A waveguide of width 4 with two bulges

x | 0 | 1 | 4 | 7 | 9 | 12 | 14 | 16 | 19
ceiling | 4 | 1 | 5 | 1 | 5 | 7 | 8 | 6 | 2
floor | 0 | −1 | 0 | −1 | 0 | −1 | 0 | −1 | −2

Two hard walls run straight between these heights, and level beyond them. Bound the eigenvalues λₙ of −∇² below the continuum.

Bounds are rounded outwards (lower ones down, upper ones up), and all levels with the potential V are rounded down. Gaps and percentages come from the printed numbers, and those over 300% keep two significant digits.

The continuum's edge is π²/16 = 0.6168503. A cross-section of width w costs at least V = π²/w², so the lowest level of −f″ + Vf is a lower bound. Trial states f(x) times the local transverse ground state instead see W = V + (π²(a² + ab + b²)/3 + (a − b)²/4)/w², where a and b are the floor's and ceiling's slopes. So every level of −f″ + Wf is an upper bound (Born–Huang).

x | w | a, b | Ww²
0 to 1 | 4 to 2 | −1, −3 | 16π²/3 + 1 = 53.64
1 to 4 | 2 to 5 | 1/3, 4/3 | 16π²/9 + 1/4 = 17.80
4 to 7 | 5 to 2 | −1/3, −4/3 | 16π²/9 + 1/4 = 17.80
7 to 9 | 2 to 5 | 1/2, 2 | 11π²/4 + 9/16 = 27.70
9 to 12 | 5 to 8 | −1/3, 2/3 | 10π²/9 + 1/4 = 11.22
12 to 14 | 8 | 1/2, 1/2 | 5π²/4 = 12.34
14 to 16 | 8 to 7 | −1/2, −1 | 19π²/12 + 1/16 = 15.69
16 to 19 | 7 to 4 | −1/3, −4/3 | 16π²/9 + 1/4 = 17.80

At the energy edge − κ², the solution that decays on the left starts with f′/f = κ. By Sturm, a level lies lower exactly if f has a node or ends with f′/f < −κ. In unit steps, integrate with each step's least V at κ = 0.62, and with its largest W at κ = 0.51. The integration carries unrounded values.

to x | w there | least V | f′/f | largest W | f′/f
1 | 2 | 0.617 | 0.620 | 13.409 | 3.609
2 | 3 | 1.097 | 0.873 | 4.449 | 2.043
3 | 4 | 0.617 | 0.684 | 1.977 | 1.320
4 | 5 | 0.395 | 0.508 | 1.112 | 0.935
5 | 4 | 0.395 | 0.447 | 1.112 | 0.880
6 | 3 | 0.617 | 0.564 | 1.977 | 1.237
7 | 2 | 1.097 | 0.861 | 4.449 | 2.006
8 | 7/2 | 0.806 | 0.779 | 6.926 | 2.559
9 | 5 | 0.395 | 0.536 | 2.262 | 1.433
10 | 6 | 0.274 | 0.378 | 0.449 | 0.637
11 | 7 | 0.201 | 0.251 | 0.312 | 0.359
12 | 8 | 0.154 | 0.135 | 0.229 | 0.164
13 | 8 | 0.154 | 0.048 | 0.193 | −0.008
14 | 8 | 0.154 | −0.030 | 0.193 | −0.183
15 | 15/2 | 0.154 | −0.114 | 0.279 | −0.325
16 | 7 | 0.175 | −0.195 | 0.320 | −0.538
17 | 6 | 0.201 | −0.282 | 0.494 | −0.839
18 | 5 | 0.274 | −0.334 | 0.712 | −2.100
19 | 4 | 0.395 | −0.264 | 1.112 | node

The first ends above −0.62 with no node, so no level is below 0.2324. The second has a node, so λ₁ ≤ 0.3568. These and finer steps give these levels, where with V only the first is a bound:

step | levels with V | with W
1 | 0.2369, 0.4374 | 0.3537
1/4 | 0.2490, 0.4695 | 0.3337
1/32 | 0.2530, 0.4795 | 0.3289, 0.6167636

Cutting off a lead 1.5 widths down with a Robin wall of coefficient κ leaves a tail that costs at least its threshold minus κ². So λₙ is at least the smaller of that and the cut region's n-th level, which finite elements bound by Lehmann–Goerisch. The same functions, with tails that decay at the rate κ, give upper bounds. Binding is the edge minus the upper bound.

n | κ | lower | upper | binding/edge | gap/binding
1 | 0.5607 | 0.302392 | 0.302394 | 51.0% | 0.00064%
2 | 0.1923 | 0.579828 | 0.579835 | 6.00% | 0.019%

Neumann cuts at x = 0 and 19 leave level 3 at or above 0.7450, so exactly two levels lie below the edge. Of the binding energies of the first two, in steps of 1/32, V gives 116% and 370%, and W gives 92% and 0.2%.